A ground-state bootstrap for the Heisenberg chain

Each site n ∈ ℤ has a spin ½, with Pauli matrices Xₙ, Yₙ, Zₙ, and

H = Σₙ [XₙXₙ₊₁ + YₙYₙ₊₁ + ZₙZₙ₊₁].

Without a trial state, bound ⟨XₙXₙ₊₁⟩ and the energy per site, e, in every translation-invariant ground state.

Bounds are rounded outwards (lower ones down, upper ones up). Widths and percentages come from the printed bounds.

A ground state is stationary and no local operator A can lower its energy, so ⟨[H, A]⟩ = 0 and ⟨A†[H, A]⟩ ≥ 0. Here

[H, Xₙ] = 2i(−Yₙ₋₁Zₙ + Zₙ₋₁Yₙ + YₙZₙ₊₁ − ZₙYₙ₊₁),
[H, Yₙ] = 2i(Xₙ₋₁Zₙ − Zₙ₋₁Xₙ − XₙZₙ₊₁ + ZₙXₙ₊₁),
[H, Zₙ] = 2i(−Xₙ₋₁Yₙ + Yₙ₋₁Xₙ + XₙYₙ₊₁ − YₙXₙ₊₁).

A semidefinite program over locally translation-invariant density matrices on three spins gives only ⟨XₙXₙ₊₁⟩ ≥ −1. Each line adds one equation, or the real part of one inequality, rescaled and with its strings translated to the origin. It was picked for its gain and brevity, from up to 12 violated ones tried at that step. Its value at the previous optimum and the program's new bound follow. Any last steps that gained almost nothing are left out.
- A = X₁ − X₂ + iZ₁Y₂: ⟨X₁X₂ − 4Y₁Y₂ − 4Z₁Z₂ − Y₁Y₃ − Z₁Z₃⟩ ≥ 2 (was −1.00), and now ⟨XₙXₙ₊₁⟩ ≥ −0.920.

Starting afresh from ⟨XₙXₙ₊₁⟩ ≤ 1:
- A = Y₁Z₂ + Z₁Y₂: ⟨2X₁X₂ + Y₁Y₂ + Z₁Z₂ + 2X₁X₃⟩ ≤ 0 (was 4.00), and now ⟨XₙXₙ₊₁⟩ ≤ 0.359.
- A = Y₁ + iX₁Z₂: ⟨2X₁X₂ + 2Z₁Z₂ + Z₁Z₃⟩ ≤ −1 (was 1.04), and now ⟨XₙXₙ₊₁⟩ ≤ 0.001.
- A = 2Z₁ − iX₁Y₂ + iY₁X₂: ⟨7X₁X₂ + 7Y₁Y₂ − 2Z₁Z₂ + 2X₁X₃ + 2Y₁Y₃ − 2Z₁Z₃⟩ ≤ −4 (was −0.42), and now ⟨XₙXₙ₊₁⟩ ≤ −0.117.
- A = X₁X₂ + 2Y₁Y₂ + 2Z₁Z₂: ⟨8X₁X₂ + 5Y₁Y₂ + 5Z₁Z₂ − 8X₁X₃ − 4Y₁Y₃ − 4Z₁Z₃⟩ ≤ 0 (was 4.53), and now ⟨XₙXₙ₊₁⟩ ≤ −0.130.

Starting afresh from e ≤ 1.001:
- A = Z₁ − Z₂ + 2iY₁X₂: ⟨7X₁X₂ + 7Y₁Y₂ + 2X₁X₃ + 2Y₁Y₃⟩ ≤ −4 (was 6.00), and now e ≤ 0.001.
- A = X₁X₂ + Y₁Y₂ + Z₁Z₂: ⟨X₁X₂ + Y₁Y₂ + Z₁Z₂ − X₁X₃ − Y₁Y₃ − Z₁Z₃⟩ ≤ 0 (was 3.00), and now e ≤ −0.315.
- A = 2Y₁ + iX₁Z₂ − 2iZ₁X₂: ⟨11X₁X₂ − Y₁Y₂ + 11Z₁Z₂ + 4X₁X₃ − 4Y₁Y₃ + 2Z₁Z₃⟩ ≤ −6 (was −0.56), and now e ≤ −0.537.

The state may be averaged over complex conjugation and over the Pauli strings that commute with H, which settles many equations. With the remaining ones that fit the window (for single strings A within it), and the inequalities of all A on k adjacent spins, the bounds are as follows. Widths are those of e, relative to the estimate |e| ≈ 1.77255 from the trial state below.

spins | k | equations | ⟨XₙXₙ₊₁⟩ | e | width / |e| | time
3 | 2 | 0 | −0.889 to −0.241 | −2.001 to −0.999 | 57% | 0.06 s
4 | 3 | 6 | −0.724 to −0.392 | −2.001 to −1.438 | 32% | 0.2 s
5 | 4 | 18 | −0.660 to −0.477 | −1.869 to −1.494 | 21% | 2 s
6 | 4 | 96 | −0.659 to −0.502 | −1.869 to −1.620 | 14% | 6 s

A matrix-product state of bond dimension 32 has ⟨XₙXₙ₊₁⟩ = −0.5909 and proves e ≤ −1.77255. On six spins:

conditions | ⟨XₙXₙ₊₁⟩
equations only | −0.848 to 1
equations, k = 1 | −0.848 to 0.334
equations, k = 2 | −0.737 to −0.326
equations, k = 3 | −0.663 to −0.467
equations, k = 4 | −0.659 to −0.502
e ≤ −1.77255 only | −0.796 to −0.439
equations, k = 4, e ≤ −1.77255 | −0.653 to −0.547

The interval from commutators, of width 0.157, is 2.3 times narrower than the one from the trial energy, of width 0.357. On six spins positivity alone gives e ≥ −1.869, and commutators add nothing to these digits. Without a trial state, the best bounds are −0.659 ≤ ⟨XₙXₙ₊₁⟩ ≤ −0.502 and −1.869 ≤ e ≤ −1.620. They come from the first table's row for six spins. The programs' certificates are not printed.